Raising a lower bound a few operators at a time: 7 electrons in 7 orbitals of the radical cation of ketene with its C1–C2 bond stretched to 2.75 Å

C₂H₂O⁺, the radical cation of ketene (SMILES C=C=O, with its heavy atoms numbered from the left), with its C1–C2 bond stretched from 1.34 to 2.75 Å. It lies in the yz plane. Bond lengths in Å: C2–O 1.12. We keep 7 electrons in 7 atom-centred combinations of ROHF/def2-SVP orbitals of the doublet, and freeze the other 14. They are 1 = px(C2), 2 = px(O), 3 = py(C2), 4 = py(O), 5 = sp(C2), 6 = px(C1), 7 = pz(C1).

Let a_p and b_p remove an up and a down electron from orbital p, and E_pq = a_p†a_q + b_p†b_q. Then H = Σ h_pq E_pq + ½ Σ (pq|rs) (E_pq E_rs − δ_qr E_ps) is defined by these rounded integrals, with h_pq = h_qp and (pq|rs) = (qp|rs) = (rs|pq). Any others are set to zero. That can drop small repulsion integrals, apart from their mean field, which we add to h. With that and the rounding, this H is only a model of the active space. Energies are in millihartree.
h11 = −3040, h22 = −3447, h33 = −3040, h44 = −3447, h55 = −3099, h66 = −1816, h77 = −1976, h12 = −176, h16 = −3, h26 = 3, h34 = −176, h57 = 49
(11|11) = 649, (11|22) = 399, (11|33) = 582, (11|44) = 389, (11|55) = 569, (11|66) = 185, (11|77) = 212, (22|22) = 848, (22|33) = 389, (22|44) = 762, (22|55) = 319, (22|66) = 135, (22|77) = 149, (33|33) = 649, (33|44) = 399, (33|55) = 569, (33|66) = 184, (33|77) = 212, (44|44) = 848, (44|55) = 319, (44|66) = 135, (44|77) = 149, (55|55) = 653, (55|66) = 220, (55|77) = 260, (66|66) = 611, (66|77) = 556, (77|77) = 645
(12|12) = 7, (13|13) = 34, (15|15) = 87, (24|24) = 43, (25|25) = 2, (34|34) = 7, (35|35) = 87, (45|45) = 2, (57|57) = 4, (67|67) = 35
(11|16) = −3, (11|57) = 6, (22|12) = −10, (22|16) = −2, (22|34) = −9, (22|57) = 2, (33|16) = −3, (33|57) = 6, (44|12) = −9, (44|16) = −2, (44|34) = −10, (44|57) = 2, (55|12) = −12, (55|34) = −12, (55|57) = 5, (66|12) = −3, (66|16) = −2, (66|26) = 2, (66|34) = −3, (66|57) = 17, (77|12) = −4, (77|26) = 2, (77|34) = −4, (77|57) = 16
(12|34) = 5, (13|24) = 5, (15|25) = −10, (15|67) = −4, (35|45) = −10

E₀ is the lowest energy of this finite-basis H for 7 electrons with total spin 1/2. ⟨H⟩ is linear in the moments γ_pq = ⟨E_pq⟩ and Γ(pq|rs) = ⟨E_pq E_rs⟩ − δ_qr γ_ps, the spin-free one- and two-electron reduced density matrices (RDMs). As H is real, we can take the state to be real, with γ_pq = γ_qp and Γ(pq|rs) = Γ(rs|pq) = Γ(qp|sr). Minimizing ⟨H⟩ over all values of the moments that meet a chosen set of necessary conditions is a semidefinite program, and gives a lower bound (the variational 2-RDM method, or bootstrap).

Our operators are the excitations E_pq, the triplet excitations M_pq = √6 b_p†a_q, the singlet pairs S_pq = b_q a_p + b_p a_q, the triplet pairs T_pq = √6 a_q a_p, the hole pairs S† and T†, and c_p = √2 a_p and c†. The square roots only clear fractions. Averaging a state over all directions of its spin leaves γ and Γ unchanged, so we always do so, for trial states too. Then γ and Γ determine the averages of our operators' products. Normal ordering gives
⟨E_pq†E_rs⟩ = δ_pr γ_qs + Γ(qp|rs)
⟨T_pq†T_rs⟩ = Γ(pr|qs) − Γ(ps|qr)

The N-representability conditions that we impose are:
- Sum rules, two for the number of electrons and one for the total spin: Σ γ_pp = 7, Σ_r Γ(pq|rr) = 6γ_pq and Σ Γ(pq|qp) = −12.
- Box bounds: 0 ≤ γ_pp ≤ 2, 0 ≤ Γ(pp|qq) ≤ 4, and any other γ is within ±1 and Γ within ±2.
- ⟨A†A⟩ ≥ 0 for each single operator A above.
- The square O†O has ⟨O†O⟩ ≥ 0 for every real combination O of the operators in a chosen basis, so that their moment matrix ⟨A†B⟩ is positive semidefinite. It has a block for each type of operator, and the constant 1 counts as type E. Complete blocks give the P (S, T), Q (S†, T†) and G (E, M) conditions.

This H is small enough to diagonalize, so we do that first. To make a trial state, we take the main kets of the exact lowest state, and optimize and round their amplitudes. This trial state, which we don't normalize, gives an upper bound. In its kets, pq creates the singlet pair a_p†b_q† + a_q†b_p†, pp creates a_p†b_p†, and a lone p creates a_p†.
ψ = 50|22 44 55 6⟩ + 49|12 44 55 6⟩ + 49|22 34 55 6⟩ + 31|12 34 55 6⟩ + 24|11 44 55 6⟩ + 24|22 33 55 6⟩ − 15|12 44 57 6⟩ − 15|22 34 57 6⟩ − 13|22 44 57 6⟩ − 11|12 34 57 6⟩ + 9|11 34 55 6⟩ − 9|11 44 57 6⟩ + 9|12 33 55 6⟩ − 9|22 33 57 6⟩ − 5|11 22 34 6⟩ − 5|11 22 44 6⟩ − 5|12 33 44 6⟩ − 5|22 33 44 6⟩ − 4|11 34 57 6⟩ − 4|12 33 57 6⟩ + 2|11 33 55 6⟩ + 2|12 44 77 6⟩ + 2|13 24 55 6⟩ + 2|22 34 77 6⟩ + |12 34 77 6⟩ − |14 25 37 6⟩
Its energy is U ≈ −13876.199, and its correlation energy, counted from the determinant of its most occupied natural orbitals, is 79. The orbitals hold 0.61, 1.40, 0.61, 1.40, 1.81, 1.00 and 0.17 electrons. By the gap we mean U minus the lower bound, and by a gain or loss a rise or fall of the lower bound. We also solve with complete blocks beforehand, and use that bound and E₀ to judge our progress and decide when to stop.

We start from 126 operators, and add 6 by a quick search that, after each solve, takes the candidate with the highest estimated gain per operator. That gives this basis:
Complete blocks: M, S, S†, T†
Block E: 1, E22, E44, E55, E66, E77
The bound is then −14065.1.

At each step we look for single operators or small groups that would rule out the current minimizer, and shortlist them, mainly by cheap estimates that use ψ. We try each candidate by solving again, and keep the one that raises the bound most per operator. Those that we show or work through are picked afterwards: the winner, and a sample that favours large gains and violations. Choices are made before rounding, and ties or very near ties are broken arbitrarily. Gains, losses and computed bounds follow from the rounded gaps, so a very small gain or loss shows as zero. Moments, matrix entries, weights and other diagnostics are each rounded from unrounded values, so they can disagree in the last digits, or show as zero when small. Numbers are computed in floating point unless they are called proved. Proved bounds are rounded outwards, and the windows between them come from the printed numbers, as do percentages. By the minimizer we mean the optimal moments, taken near their analytic centre if they aren't unique.

The dual solution is a certificate: it writes ⟨H⟩ as the bound plus nonnegative terms, such as weighted squares. A term's slack is its value in ψ, so the slacks add up to the gap and show where the bound, or ψ, falls short. In a tight certificate, an operator's square can therefore have a large weight only if the operator nearly annihilates ψ. A certificate's split into squares isn't unique, so squares that we quote in different places can come from different splits. If a square averages to −v at the minimizer, forcing it up to zero should raise the bound by about kv²/2, where k is its stiffness. A new operator often gains more than that, since it allows other squares too. One extra solve gives the stiffness of every square: 1/k = gᵀ(∇²Φ)⁻¹g, where g is the gradient of that average with respect to the independent moments, and Φ = −μ Σ log det is the interior-point solver's barrier, summed over the blocks and scalar inequalities, at the central path's point with μ = gap/200.

Step 1. The gap is 188.9. We try 19 candidates, and show 10.
(a) The minimizer has Γ(22|44) = 1.504 (1.87 in ψ), Γ(12|44) = 1.340 (1.24 in ψ; coefficient −18 in ⟨H⟩, counting every term with this moment), Γ(24|42) = −0.735 (−0.95 in ψ; coefficient 43 in ⟨H⟩), Γ(11|44) = 1.190, Γ(14|41) = −0.619 and Γ(14|42) = −0.693. For O = T14 − 0.9 T24,
⟨O†O⟩ = [Γ(11|44) − Γ(14|41)] + 0.81[Γ(22|44) − Γ(24|42)] − 1.8[Γ(12|44) − Γ(14|42)] = 1.809 + 1.814 − 3.659 = −0.036, against 0.37 in ψ.
Adding T14 and T24 would give the enlarged matrix the lowest eigenvalue −0.020, whose eigenvector's square has stiffness 140, which suggests a gain of less than 0.1. They gain 0.1.
(b) The minimizer has Γ(22|44) = 1.50 (1.87 in ψ) and Γ(22|34) = 1.35 (1.24 in ψ; coefficient −18 in ⟨H⟩). For A = E43, B = E44, C = E22 and D = 1,
⟨A†A⟩ = γ33 + Γ(34|43) = 1.21
⟨A†B⟩ = γ34 + Γ(34|44) = 1.50, ⟨B†B⟩ = γ44 + Γ(44|44) = 2.11
⟨A†C⟩ = Γ(22|34) = 1.35, ⟨B†C⟩ = Γ(22|44) = 1.50, ⟨C†C⟩ = γ22 + Γ(22|22) = 2.13
⟨A†D⟩ = γ34 = 0.86, ⟨B†D⟩ = γ44 = 1.34, ⟨C†D⟩ = γ22 = 1.35, ⟨D†D⟩ = 1
So O = A − 0.9B − 0.7C + 1.2D has ⟨O†O⟩ = −0.40, against 0.12 in ψ.
Adding E43 would give eigenvalue −0.17 and stiffness 1300, so we expect 19. It gains 72.5.
Gains from other candidates: E11 and E21 → 72.3; E11, E21 and E33 → 72.3; E11, E33 and E43 → 72.9; E12 → 26.7; E21 → 71.1; E33 and E43 → 72.9; E57 → 2.7; E61 → 0.1.
We keep E43, which moves an electron from py(C2) to py(O). The operator E43 − 0.6 E44 takes an electron from the antibonding combination of py(C2) and py(O), φ3 − 0.6φ4 (where φ_p is orbital p), which holds only 0.06 electrons. So its square averages to only 0.13 in ψ, against 1.1 for E43 alone. The new certificate has E43 in the square of E44 + 0.8 E22 − 0.57 E43 − 1.96 + …, with weight 213.

Step 2. The gap is 116.4. We try 18 candidates, and show 8.
Slack in each block or other part of the certificate, leaving out any that rounds to zero: E 62, M 14, S 13, S† 21, T† 6.
Terms with most slack, taking at most one from each block: the square of E66 + 0.89 E77 + 0.67 E44 − 3.01 + … with weight 265 has 36.
(a) The minimizer has Γ(55|55) = 1.24 (1.64 in ψ) and γ55 = 1.60 (1.81 in ψ). For A = E55, B = E66, C = E44 and D = E34,
⟨A†A⟩ = γ55 + Γ(55|55) = 2.840
⟨A†B⟩ = Γ(55|66) = 1.556, ⟨B†B⟩ = γ66 + Γ(66|66) = 0.877
⟨A†C⟩ = Γ(44|55) = 2.193, ⟨B†C⟩ = Γ(44|66) = 1.133, ⟨C†C⟩ = γ44 + Γ(44|44) = 2.12
⟨A†D⟩ = Γ(34|55) = 1.416, ⟨B†D⟩ = Γ(34|66) = 0.685, ⟨C†D⟩ = Γ(34|44) = 0.55, ⟨D†D⟩ = γ44 + Γ(34|43) = 1.85
So O = A − B − 0.4C − 0.3D has ⟨O†O⟩ = −0.044, against 0.19 in ψ.
Adding E34 would give eigenvalue −0.061 and stiffness 230, so we expect 0.4. It gains 21.9.
(b) The minimizer has Γ(11|44) = 1.073 (0.94 in ψ), Γ(44|44) = 0.79 (0.89 in ψ), Γ(12|44) = 1.29 (1.24 in ψ; coefficient −18 in ⟨H⟩), γ11 = 0.67, γ44 = 1.33, Γ(11|11) = 0.11, Γ(11|12) = 0.22 and Γ(12|21) = 0.53. For O = E11 − E44 + 0.8 E21,
⟨O†O⟩ = [γ11 + Γ(11|11)] + [γ44 + Γ(44|44)] + 0.64[γ11 + Γ(12|21)] − 2Γ(11|44) + 1.6Γ(11|12) − 1.6Γ(12|44) = 0.78 + 2.12 + 0.77 − 2.15 + 0.35 − 2.06 = −0.19, against 0.18 in ψ.
Adding E11 and E21 would give eigenvalue −0.16 and stiffness 540, so we expect 6.9. They gain 22.4, and separately they gain 0.4 and 18.6.
Gains from other candidates: E11, E21 and E57 → 24.7; E21 → 18.6; E26 → 0.2; E33 → 0.4; E61 → 0.1; E75 → 10.2.
We keep E34, which moves an electron from py(O) to py(C2).

Step 3. The gap is 94.5. We try 16 candidates, and show 9.
(a) The minimizer has γ66 = 0.86 (1.00 in ψ), Γ(56|67) = 0.38 (0.27 in ψ; coefficient 0 in ⟨H⟩), Γ(56|65) = −0.80 and Γ(67|76) = −0.18. For O = E56 − 0.5 E76,
⟨O†O⟩ = [γ66 + Γ(56|65)] + 0.25[γ66 + Γ(67|76)] − Γ(56|67) = 0.060 + 0.170 − 0.380 = −0.150, against 0.051 in ψ.
Adding E56 and E76 would give eigenvalue −0.12 and stiffness 110, so we expect 0.8. They gain 1.5, though neither helps alone.
(b) The minimizer has Γ(12|66) = 0.71 (0.85 in ψ; coefficient −6 in ⟨H⟩) and Γ(22|44) = 1.69 (1.87 in ψ). For A = E21, B = E22, C = E66 and D = E44,
⟨A†A⟩ = γ11 + Γ(12|21) = 1.19
⟨A†B⟩ = γ12 + Γ(12|22) = 1.530, ⟨B†B⟩ = γ22 + Γ(22|22) = 2.15
⟨A†C⟩ = Γ(12|66) = 0.707, ⟨B†C⟩ = Γ(22|66) = 1.216, ⟨C†C⟩ = γ66 + Γ(66|66) = 0.86
⟨A†D⟩ = Γ(12|44) = 1.33, ⟨B†D⟩ = Γ(22|44) = 1.69, ⟨C†D⟩ = Γ(44|66) = 1.16, ⟨D†D⟩ = γ44 + Γ(44|44) = 2.26
So O = A − 0.9B + 0.9C − 0.4D has ⟨O†O⟩ = −0.14, against 0.057 in ψ.
Adding E21 would give eigenvalue −0.084 and stiffness 1000, so we expect 3.5. It gains 15.2.
Gains from other candidates: E11 → 1.1; E11, E21 and E75 → 29.7; E21 and E75 → 25.9; E26 → 0.1; E33 → 1.1; E57 → 1.9; E75 → 9.2.
We keep E21, which moves an electron from px(C2) to px(O). The operator E21 − 0.6 E22 takes an electron from the antibonding combination of px(C2) and px(O), φ1 − 0.6φ2, which holds only 0.06 electrons. So its square averages to only 0.13 in ψ, against 1.1 for E21 alone. The new certificate has E21 in the square of E44 + 0.81 E22 − 0.39 E21 + 0.03 E55 − 2.3 + …, with weight 236, and its cross terms with E21 supply −6.3 of the coefficient −24 of Γ(12|55) in ⟨H⟩.

Step 4. The gap is 79.3. We try 16 candidates, and show 8.
(a) The minimizer has Γ(55|77) = 0.50 (0.17 in ψ) and γ66 = 0.88 (1.00 in ψ). For A = E66, B = E55, C = E77 and D = E75,
⟨A†A⟩ = γ66 + Γ(66|66) = 0.893
⟨A†B⟩ = Γ(55|66) = 1.596, ⟨B†B⟩ = γ55 + Γ(55|55) = 2.90
⟨A†C⟩ = Γ(66|77) = 0.250, ⟨B†C⟩ = Γ(55|77) = 0.50, ⟨C†C⟩ = γ77 + Γ(77|77) = 0.49
⟨A†D⟩ = Γ(57|66) = −0.62, ⟨B†D⟩ = Γ(55|57) = −0.60, ⟨C†D⟩ = γ57 + Γ(57|77) = −0.70, ⟨D†D⟩ = γ55 + Γ(57|75) = 1.83
So O = A − 0.5B + 0.4C + 0.3D has ⟨O†O⟩ = −0.095, against 0.027 in ψ.
Adding E75 would give eigenvalue −0.10 and stiffness 620, so we expect 3.1. It gains 10.7.
(b) The minimizer has Γ(15|76) = 0.44 (0.00 in ψ; coefficient −8 in ⟨H⟩). For A = E51, B = E76 and C = E52,
⟨A†A⟩ = γ11 + Γ(15|51) = 0.13
⟨A†B⟩ = Γ(15|76) = 0.44, ⟨B†B⟩ = γ66 + Γ(67|76) = 0.69
⟨A†C⟩ = γ12 + Γ(15|52) = 0.07, ⟨B†C⟩ = Γ(25|76) = −0.24, ⟨C†C⟩ = γ22 + Γ(25|52) = 0.34
So O = A − 0.6B − 0.4C has ⟨O†O⟩ = −0.27, against 0.35 in ψ.
Adding E51, E52 and E76 would give eigenvalue −0.18 and stiffness 55, so we expect 0.9. They gain 1.0, though none of them helps alone.
Gains from other candidates: E11 → 3.0; E16 → 0.3; E16 and E57 → 2.7; E56 and E76 → 2.5; E61 → 0.1; T15 and T25 → 0.2.
We keep E75, which moves an electron from sp(C2) to pz(C1). The operator E75 + 3.3 E77 takes an electron from the antibonding combination of sp(C2) and pz(C1), φ5 + 3.3φ7, which holds only 0.011 electrons. So its square averages to only 0.22 in ψ, against 2.0 for E75 alone. The new certificate has E75 in the square of E66 + 0.88 E77 + 0.13 E55 + 0.08 E75 − 1.54 + …, with weight 348, and its cross terms with E75 supply 7.3 of the coefficient 10 of Γ(55|57) in ⟨H⟩.

Step 5. The gap is 68.6. We try 13 candidates, and show 6.
Terms with most slack: the square of E66 + 0.89 E77 + 0.14 E55 − 1.69 + … with weight 372 has 19; the square of S57† − 0.54 S77† + 0.16 S55† − 0.16 S44† + … with weight 27 has 5; the square of S15 − 0.48 S25 + 0.34 S67 + 0.26 S17 + … with weight 40 has 3.8.
The off-diagonal moments that lower the minimizer's energy most, relative to ψ, are γ57 = −0.61 (−0.54 in ψ; coefficient 98 in ⟨H⟩), Γ(35|35) = −0.14 (−0.07 in ψ; coefficient 87 in ⟨H⟩), Γ(67|76) = −0.24 (−0.09 in ψ; coefficient 35 in ⟨H⟩) and Γ(13|31) = −0.30 (−0.16 in ψ; coefficient 34 in ⟨H⟩).
add | lowest eigenvector of the enlarged matrix | eigenvalue −v | eigenvector's square in ψ | k | kv²/2 | gain
E11 | 0.6 E11 − 0.4 E44 + 0.3 E66 + 0.3 E21 + … | −0.041 | 0.016 | 220 | 0.2 | 3.8
E16 | 0.5 E77 − 0.5 E22 + 0.5 E66 + 0.2 E16 + … | −0.025 | 0.064 | 1100 | 0.3 | 1.0
E33 | 0.7 E33 − 0.4 E66 − 0.3 E77 − 0.3 E22 + … | −0.046 | 0.033 | 390 | 0.4 | 3.8
E57 | 0.6 E66 − 0.6 E57 + 0.3 E77 − 0.3 E55 + … | −0.19 | 0.043 | 400 | 7.2 | 20.1
E61 | 0.6 E77 − 0.4 E22 − 0.4 E44 + 0.3 E61 + … | −0.025 | 0.065 | 310 | 0.1 | 0.4
E62 | 0.8 E66 + 0.4 E77 − 0.3 E55 + 0.1 E62 + … | −0.0081 | 0.042 | 1300 | <0.1 | 0.3
We keep E57, which moves an electron from pz(C1) to sp(C2). The new certificate has E57 in the square of E77 + 0.95 E66 − 0.17 E57 − 1.82 + …, with weight 353.

Step 6. The gap is 48.5. We try 14 candidates, and show 7.
Terms with most slack: the square of E44 − 0.98 E77 − 0.9 E66 + 0.76 E22 + … with weight 136 has 9; the square of M57 + 0.8 M21 − 0.34 M11 + 0.32 M43 + … with weight 11 has 3.8; the square of S55† + 0.24 S33† + 0.24 S11† − 0.23 S57† + … with weight 56 has 3.3.
(a) The minimizer has Γ(22|55) = 2.35 (2.55 in ψ), Γ(25|52) = −1.10 (−1.27 in ψ; coefficient 2 in ⟨H⟩), Γ(11|55) = 0.993 (1.08 in ψ), Γ(12|55) = 1.536, Γ(15|51) = −0.567 and Γ(15|52) = −0.815. For O = T15 − 0.7 T25,
⟨O†O⟩ = [Γ(11|55) − Γ(15|51)] + 0.49[Γ(22|55) − Γ(25|52)] − 1.4[Γ(12|55) − Γ(15|52)] = 1.560 + 1.691 − 3.291 = −0.040, against 0.23 in ψ.
Adding T15 and T25 would give eigenvalue −0.029 and stiffness 120, so we expect 0.1. They gain 0.1.
(b) The minimizer has Γ(16|75) = −0.45 (0.00 in ψ; coefficient 0 in ⟨H⟩). For A = E57, B = E16 and C = E55,
⟨A†A⟩ = γ77 + Γ(57|75) = 0.54
⟨A†B⟩ = Γ(16|75) = −0.45, ⟨B†B⟩ = γ66 + Γ(16|61) = 0.54
⟨A†C⟩ = γ57 + Γ(55|57) = −1.11, ⟨B†C⟩ = Γ(16|55) = 0.01, ⟨C†C⟩ = γ55 + Γ(55|55) = 3.13
So O = A + 0.7B + 0.3C has ⟨O†O⟩ = −0.21, against 0.36 in ψ.
Adding E16 would give eigenvalue −0.19 and stiffness 44, so we expect 0.8. It gains 1.0.
Gains from other candidates: E12 → 7.6; E26 → 0.6; E51, E52 and E76 → 0.8; E51, E56 and E76 → 2.3; E61 → 0.3.
We keep E12, which moves an electron from px(O) to px(C2).

Step 7. The gap is 40.9. We try 14 candidates, and show 8.
(a) The minimizer has Γ(22|77) = 0.499 (0.23 in ψ), Γ(11|77) = 0.313 (0.12 in ψ), Γ(22|22) = 0.834 (0.89 in ψ), γ11 = 0.6260, γ22 = 1.3771, γ77 = 0.376, Γ(11|11) = 0.087, Γ(11|22) = 0.534 and Γ(77|77) = 0.00. For O = E11 + 0.96 E22 − 0.3 E77 − 1.8,
⟨O†O⟩ = [γ11 + Γ(11|11)] + 0.9216[γ22 + Γ(22|22)] + 0.09[γ77 + Γ(77|77)] + 3.24 + 1.92Γ(11|22) − 0.6Γ(11|77) − 3.6γ11 − 0.576Γ(22|77) − 3.456γ22 + 1.08γ77 = 6.025 (diagonal) − 6.057 (cross terms) = −0.032, against 0.038 in ψ.
Adding E11 would give eigenvalue −0.031 and stiffness 650, so we expect 0.3. It gains 2.3.
(b) The minimizer has Γ(16|22) = 0.138 (0.00 in ψ; coefficient −4 in ⟨H⟩), Γ(12|21) = 0.525 (0.498 in ψ; coefficient 7 in ⟨H⟩), Γ(12|26) = −0.063 (0.00 in ψ; coefficient 0 in ⟨H⟩), Γ(22|66) = 1.27 and Γ(26|62) = −0.58. For O = T12 + 0.1 T26,
⟨O†O⟩ = [Γ(11|22) − Γ(12|21)] + 0.01[Γ(22|66) − Γ(26|62)] + 0.2[Γ(12|26) − Γ(16|22)] = 0.0090 + 0.0185 − 0.0402 = −0.0127, against 0.044 in ψ.
Adding T12 and T26 would give eigenvalue −0.012 and stiffness 360, so we expect less than 0.1. They gain 0.1.
Gains from other candidates: E15, E51 and E76 → 1.1; E16 → 1.1; E26 → 0.8; E33 → 2.3; E56 and E76 → 1.3; E62 → 0.4.
We keep E11, which counts the electrons in px(C2). The sum E11 + E22 counts the electrons in px(C2) and px(O) together, and that number fluctuates much less than its parts: its variance is 0.014 in ψ, against 0.34 for E11 alone. The new certificate has E11 in the square of E11 + 0.94 E22 + 0.52 E55 − 3.46 + …, with weight 105.

Step 8. The gap is 38.6. We try 17 candidates, and show 6.
Off the diagonal, the energy is lowered most by Γ(35|35) = −0.15 (−0.07 in ψ; coefficient 87 in ⟨H⟩), Γ(15|15) = −0.14 (−0.07 in ψ; coefficient 87 in ⟨H⟩), Γ(67|76) = −0.25 (−0.09 in ψ; coefficient 35 in ⟨H⟩) and Γ(35|53) = −0.59 (−0.54 in ψ; coefficient 87 in ⟨H⟩).
Gains from some candidates: E16 → 0.5; E26 → 0.4; E51, E56 and E76 → 2.2; E56 and E76 → 1.1; T12, T16 and T26 → 0.0; T17, T27 and T56 → 0.3.
A larger group can help where its members can't. So when progress is slow, we may also add many of a block's operators at once, and repeatedly drop those that the certificate needs least. Of the groups along the way that are small enough for one step (never over 14) and keep over 15% of the gain that the pruning starts with, we take the one that gains most per operator. Blocks that are hardly violated or lack fewer than four operators are left out. A dash means that the operators added gain too little to be worth pruning, or that pruning left no such group.
block | lowest eigenvalue if complete | missing operators | gain from all | group left by pruning | its gain | per operator
E | −0.31 | 37 | 10.1 | E13, E24, E33 | 2.4 | 0.80
T | −0.22 | 21 | 0.9 | – | – | –
We keep E13, E24 and E33.

Step 9. The gap is 36.2. We try 27 candidates, and show 4.
Terms with most slack: the square of E22 + 0.98 E44 + 0.83 E11 − 4.62 + … with weight 422 has 7; the square of M21 + 0.95 M43 − 0.79 M11 + 0.62 M57 + … with weight 11 has 4.3.
Gains from some candidates: E16 → 0.5; E16, E61 and E62 → 1.3; E51 and E67 → 0.0; T17, T56 and T67 → 0.3.
We again try pruning whole blocks.
block | lowest eigenvalue if complete | missing operators | gain from all | group left by pruning | its gain | per operator
E | −0.30 | 34 | 7.7 | E51, E56, E76 | 1.8 | 0.60
T | −0.28 | 21 | 1.0 | – | – | –
We keep E51, E56 and E76.

With 13 operators added, the bound is −13910.6 and the gap is 34.4. We stop here, after trying two more steps and undoing them, because they gain little per operator. The first one's best candidate, E27 and E52, would gain 0.7, which is only 0.35 per operator. Adding many operators at once and pruning them gives no better small group.

To judge what completing one block would gain, we can add up kv²/2 over the negative eigenvectors that it would have at the last minimizer:
block | lowest eigenvalue | Σ kv²/2 | gain
E | −0.15 | 2.0 | 5.9
T | −0.085 | 0.1 | 0.3
Completing every block, which gives all of P, Q and G, would leave a gap of 28.48. Adding the T1 and T2 conditions as well, ⟨O†O + OO†⟩ ≥ 0 for every cubic O, would leave 7.95.

To see which of the first 8 choices still matter, we take each out of the final basis in turn:
operators | gain when added | loss if removed now
E43 | 72.5 | 19.7
E34 | 21.9 | 7.4
E21 | 15.2 | 19.0
E75 | 10.7 | 25.5
E57 | 20.1 | 21.0
E12 | 7.6 | 7.9
E11 | 2.3 | 0.0
E13, E24, E33 | 2.4 | 2.0

The sum-of-squares certificate for the conditions that we chose, rounded to rational numbers and verified in exact arithmetic, proves E₀ ≥ −13910.6. These are some of its main squares:
weight | operator | slack
511 | E22 + 0.93 E44 + 0.61 E11 − 3.97 + … | 5.9
237 | E33 + 0.87 E11 + 0.7 E55 − 2.71 + … | 3.3
73 | E13 + 0.99 E24 | 0.7
46 | T24† + 0.51 T23† + 0.49 T14† + 0.36 T13† + … | 0.3
23 | M11 − 0.48 M55 + 0.43 M22 − 0.41 M12 + … | 1.5
14 | M31 + 0.52 M24 + 0.44 M42 − 0.44 M23 + … | 0.9
The sum E11 + E22 counts the electrons in px(C2) and px(O) together, and that number fluctuates much less than its parts: its variance is 0.014 in ψ, against 0.33 for E22 alone.

With the trial state, we have proved −13910.6 ≤ E₀ ≤ −13876.1, a window of 34.5, or 44% of ψ's correlation energy. Our earlier diagonalization gave E₀ ≈ −13881.3, so the lower bound is off by 29.3 and the upper by 5.2.